The saturation field of the Kondo–Heisenberg model on the triangular bilayer

Spin-½ electrons move on an infinite two-dimensional lattice with sites A and B in each cell. Each site i also has a localized spin ½, labelled i′. Each cell's bonds, with the far end's cell offset in brackets, are of two types:
  α: A–A(1,0), B–B(1,0), A–A(0,1), B–B(0,1), A–A(1,1), B–B(1,1)
  β (between the layers): A–B
Each site has seven bonds.

  H = Σ_bonds [−t T_ij + J′ S_i′·S_j′] + Σ_sites J_K S_i·S_i′,

with T_ij = Σ_σ (c†_iσ c_jσ + h.c.), n_i = n_i↑ + n_i↓ and S_i the spin at i. Here t = 1, J′ = 2 and J_K = 0.5. There is n = 1 electron per site. A field adds −ω times the total Sᶻ. What is the least ω = ω_c at which the state with all spins up is a ground state?

Bounds are rounded outwards (lower ones down, upper ones up), and Lanczos's values of Δ up; a tiny safety margin can shift even round values. Percentages come from the printed bounds.

A lower bound on ω_c. The polarized state cannot hop, and is an eigenstate of H with energy 1.875 per site. If one flipped spin changes H by Δ, a dilute gas of them wins for ω < −Δ. Apply S⁻_A′ − S⁻_B′, summed over the cells R with phase exp(ik·R) at k = (0, π). Lanczos's recursion from this state has the diagonal elements −10.25, −0.25, −0.25, −0.25, −0.25 and squared couplings 0.0625, 20, 28.8, 428/15. Two vectors give Δ = −5.25 − √(25 + 0.0625) ≤ −10.2562, and further ones −10.2578, −10.2586 and −10.2593.
A larger basis has every configuration, up to translation, that H reaches in a few steps from a flip within one site. With 114 of them, the lowest Δ is about −2.431 at k = (0, 0), −7.001 at (0, π/2), −10.260 at (0, π), −5.593 at (π/3, −π/3), −8.278 at (2π/3, −2π/3), −11.258 at (2π/3, 2π/3) and −10.260 at (π, π/2). At k = (2π/3, 2π/3) the proved bounds are:
steps | configurations | ω_c is at least
1 | 18 | 11.2570
2 | 54 | 11.2578
3 | 114 | 11.2584
4 | 198 | 11.2588
6 | 438 | 11.2595
8 | 774 | 11.2600
The flip can also fall apart. A hole at k = (2π/3, 2π/3) changes H by at most −4.1249, and a distant down electron at k = (0, 0) by at most −7.1250, so ω_c ≥ 11.2499, which is no better.

An upper bound. Spread the terms of one cell of H − ωSᶻ − μ Σ n_i over equivalent places in a cluster operator h, or in several (I, II, …). The whole is then a positive sum of symmetric copies of these, so if all spins up is lowest in each, it is an exact ground state. The table has the least ω for which this was proved, with each type of term's total shared equally and with the shares optimized. In equal sharing, each of several clusters counts once for every symmetric copy that it has per cell. All sites are equivalent. Sites are named by position, so B10 is site B of cell (1,0).
row | sites | bonds | equal weights | optimized | excess over 11.26 | seconds
(a) | A00 B00; A00 A01 | 1β; 1α | 14.428 | 14.428 | 28% | 0.1
(b) | A00 B00 A01 | 1α 1β | 19.150 | 14.396 | 28% | 0.2
(c) | A00 B00 A01 B01 | 2α 2β | 14.378 | 14.378 | 28% | 0.5
(d) | A00 B00 A01 A11 | 3α 1β | 13.930 | 11.377 | 1.0% | 0.7

Row (a), with sites numbered from 1 as listed, has bonds β 12 in I and α 12 in II. At ω = 14.43 and μ = 0, take
  h on I = −T_12 + 0.143(S_1·S_1′ + S_2·S_2′)/2 + 2 S_1′·S_2′ − 4.123(Sᶻ_1 + Sᶻ_2)/2 − 4.123(Sᶻ_1′ + Sᶻ_2′)/2.
  h on II = −6 T_12 + 0.857(S_1·S_1′ + S_2·S_2′)/2 + 12 S_1′·S_2′ − 24.737(Sᶻ_1 + Sᶻ_2)/2 − 24.737(Sᶻ_1′ + Sᶻ_2′)/2.
All spins up has −3.58725 and −21.52275. With Sᶻ lower by ½, 1, 3/2, … the lowest levels exceed that by about 0.01, 0.0004, 0.06, 0.09, 2.12, 4.12, 6.20, 8.25 on I; 0.08, 0.002, 0.34, 0.52, 12.71, 24.74, 37.18, 49.47 on II. So ω_c ≤ 14.43. The table's 14.428 has a separate certificate, not shown, with less rounded coefficients.

Row (b) has bonds α 13, β 12. At ω = 14.4 and μ = 0, take
  h = −6 T_13 − T_12 + 0.673 S_1·S_1′ − 0.191 S_2·S_2′ + 0.518 S_3·S_3′ + 12 S_1′·S_3′ + 2 S_1′·S_2′ − 14.633 Sᶻ_1 − 1.702 Sᶻ_2 − 12.465 Sᶻ_3 − 14.536 Sᶻ_1′ − 1.852 Sᶻ_2′ − 12.412 Sᶻ_3′.
All spins up has −25.05. The levels exceed that by about 0.04, 0.003, 0.15, 0.23, 1.63, 2.55, 3.99, 5.41, 18.25, 31.01, 44.61, 57.60. So ω_c ≤ 14.4. The table's 14.396 has a separate certificate.

Row (d) has bonds α 13 14 34, β 12. At ω = 11.38 and μ = −1.46, take
  h = −4(T_13 + T_14)/2 − 2 T_34 − T_12 + 0.472 S_1·S_1′ + 0.003 S_2·S_2′ + 0.525(S_3·S_3′ + S_4·S_4′)/2 + 8(S_1′·S_3′ + S_1′·S_4′)/2 + 4 S_3′·S_4′ + 2 S_1′·S_2′ + 0.98 n_1 − 0.02 n_2 + 1.96(n_3 + n_4)/2 − 8.414 Sᶻ_1 − 1.942 Sᶻ_2 − 12.404(Sᶻ_3 + Sᶻ_4)/2 − 8.358 Sᶻ_1′ − 2.004 Sᶻ_2′ − 12.398(Sᶻ_3′ + Sᶻ_4′)/2.
All spins up has −16.09. The levels exceed that by about 0.01, 0.001, 0.03, 0.15, 0.24, 1.01, 1.14, 2.30, 3.90, 9.31, 10.93, 17.07, 23.68, 30.60, 38.43, 45.52. So ω_c ≤ 11.38. The table's 11.377 has a separate certificate.

Row (d) is best, and equal weights reach only 13.93. Result: 11.26 ≤ ω_c ≤ 11.377. So no larger complex can lie more than 0.117 per flip below the best of the trial states. The upper bound comes from the separate certificate for row (d).